Closed-form bounds for a benzenoid C₂₆H₁₆ hydrocarbon of six rings in the Hubbard model

The molecule is C₂₆H₁₆, with the SMILES c1ccc2c(c1)ccc1c3ccc4ccccc4c3c3ccccc3c21. Its 26 carbons, numbered in that order, have one π orbital each, and the 31 bonds are 1–2–3–4–5–6, 7–8–…–26, 1–6, 4–26, 5–7, 9–26, 10–19, 13–18 and 20–25. The Hamiltonian is H = −t Σ hᵢⱼ + U Σ nᵢ↑nᵢ↓, where hᵢⱼ = Σσ (c†ᵢσ cⱼσ + h.c.) hops along a bond. Here t = 1 and U = 3, so energies are in units of t.

We bracket E₀, the lowest energy of this finite lattice model with 26 π electrons, from the bond graph and its spectrum. Working figures are rounded, while bounds come from interval arithmetic.

Bounds are rounded outwards (lower ones down, upper ones up), and working figures to the nearest. Gaps and percentages come from the printed bounds.

The graph is bipartite, with the 13 atoms 1, 3, 5, 8, 10, 12, 14, 16, 18, 20, 22, 24 and 26 on one sublattice and 13 on the other, so by Lieb's theorem the ground state has spin 0. Its adjacency matrix A has no zero eigenvalues, and the eigenvalues are ±x, where y = x² solves y¹³ − 31y¹² + 419y¹¹ − … − 484 = 0. So x = 2.60185, 2.30158, 2.08282, 1.84760, 1.56078, 1.41421 (twice), 1.18626, 1 (twice), 0.85897, 0.54925 and 0.54646. Dropping the repulsion gives E₀ ≥ −2Σx ≥ −36.728.

At half filling the repulsion equals 1.5Σ(nᵢ − 1)². Give each atom all of its repulsion and half of each hop. Its d neighbours act as one orbital with hopping √d/2, so that star's lowest energy is 0.75 − √(0.5625 + d). With 16 of degree 2 and 10 of degree 3, E₀ ≥ −16×0.8508 − 10×1.1375 = −24.9878.

Langer and Mattis's bound splits H − 19.5 by spin, into two copies of Tσ + 0.75Σsᵢ(nᵢσ − ½), where Tσ is one spin's hopping and sᵢ = 2nᵢ,−σ − 1 = ±1 is conserved. With s the diagonal matrix of those signs, each is at least −½tr√(A² + 0.5625 − 0.75(As + sA)). Changing sign on one sublattice reverses only the last term, so by concavity it can be dropped:
E₀ ≥ 19.5 − tr√(A² + 0.5625) ≈ 19.5 − 2(2.7078 + 2.4207 + 2.2137 + 1.9940 + 1.7316 + 2×1.6008 + 1.4035 + 2×1.2500 + 1.1403 + 0.9296 + 0.9280) = −22.8416, and the certified bound is E₀ ≥ −22.842.

For upper bounds, let the two spins fill the negative levels of −A with opposite staggered potentials ±Δ. At Δ = 0.8, with ω = √(x² + Δ²), each eigenvalue ±x contributes −x²/ω to the hopping energy and Δ/ω to the total staggered moment.

x | eigenvalues | ω | x²/ω | Δ/ω
2.60185 | 2 | 2.72206 | 2.48695 | 0.29390
2.30158 | 2 | 2.43665 | 2.17400 | 0.32832
2.08282 | 2 | 2.23117 | 1.94433 | 0.35856
1.84760 | 2 | 2.01336 | 1.69549 | 0.39735
1.56078 | 2 | 1.75386 | 1.38896 | 0.45614
1.41421 | 4 | 1.62480 | 1.23091 | 0.49237
1.18626 | 2 | 1.43081 | 0.98351 | 0.55912
1.00000 | 4 | 1.28062 | 0.78087 | 0.62470
0.85897 | 2 | 1.17381 | 0.62858 | 0.68154
0.54925 | 2 | 0.97040 | 0.31088 | 0.82440
0.54646 | 2 | 0.96882 | 0.30823 | 0.82575

The hopping energy is −31.88898, and the moment per atom is m = 0.535325. Each atom's double occupancy is (1 − mᵢ²)/4, and uneven moments only lower the total, so this spin-density wave's repulsion is at most 19.5(1 − m²) ≈ 13.91183, and E₀ ≤ −17.977. A self-consistent unrestricted determinant reaches −18.012, with |n↑ − n↓| = 0.59 (6, 7, 8, 11, 12, 14), 0.58 (3, 17, 21, 24), 0.57 (2, 16), 0.56 (1, 15, 22, 23), 0.49 (19, 26), 0.48 (9, 10), 0.47 (20, 25) and 0.46 (4, 5, 13, 18) on the atoms in brackets.

The free determinant Φ can also be mixed with Σ(nᵢ↑ − ½)(nᵢ↓ − ½)Φ. Φ's bond orders pᵢⱼ = (sign A)ᵢⱼ are 0.613 (1–2), 0.715 (1–6), 0.712 (2–3), 0.575 (3–4), 0.530 (4–5), 0.496 (4–26), 0.566 (5–6), 0.528 (5–7), 0.749 (7–8), 0.543 (8–9), 0.452 (9–10), 0.593 (9–26), 0.463 (19–20), 0.589 (20–21), 0.545 (20–25), 0.699 (21–22) and 0.626 (22–23) up to symmetry. Before rounding, they have Σp⁴ = 4.4279 over all pairs and Σp³ = 6.8594 over bonds. By Wick's theorem the new state has norm² v = (26 + 2×4.4279)/16 = 2.1785, and lies (36.7280 + 2×6.8594)/(4v) = 5.7892 above Φ. This two-state mixture has about −17.2280 + 2.8946 − √(2.8946² + 9v), and gives E₀ ≤ −19.623.

A product of singlets puts the six-electron ground state on the hexagons {1, 2, 3, 4, 5, 6}, {9, 10, 19, 20, 25, 26} and {13, 14, 15, 16, 17, 18} (at most −4.4333 each) and the two-electron one on 7–8, 11–12, 21–22 and 23–24 (1.5 − √6.25 = −1.0000 each). The other nine bonds average to zero, so E₀ ≤ −17.299.

With the two-state mixture, −22.842 ≤ E₀ ≤ −19.623, a gap of 16% of that state's binding energy from separate atoms. The ground state is also a trial state at any other U′, with energy E₀ + (U′ − 3)D, where D = Σ⟨nᵢ↑nᵢ↓⟩. Langer and Mattis's bound is −33.658 at U′ = 0.5 and −13.621 at U′ = 7.5, so (−13.621 + 19.623)/4.5 ≤ D ≤ (−19.623 + 33.658)/2.5. The mean double occupancy D/26 therefore lies between 0.051 and 0.216.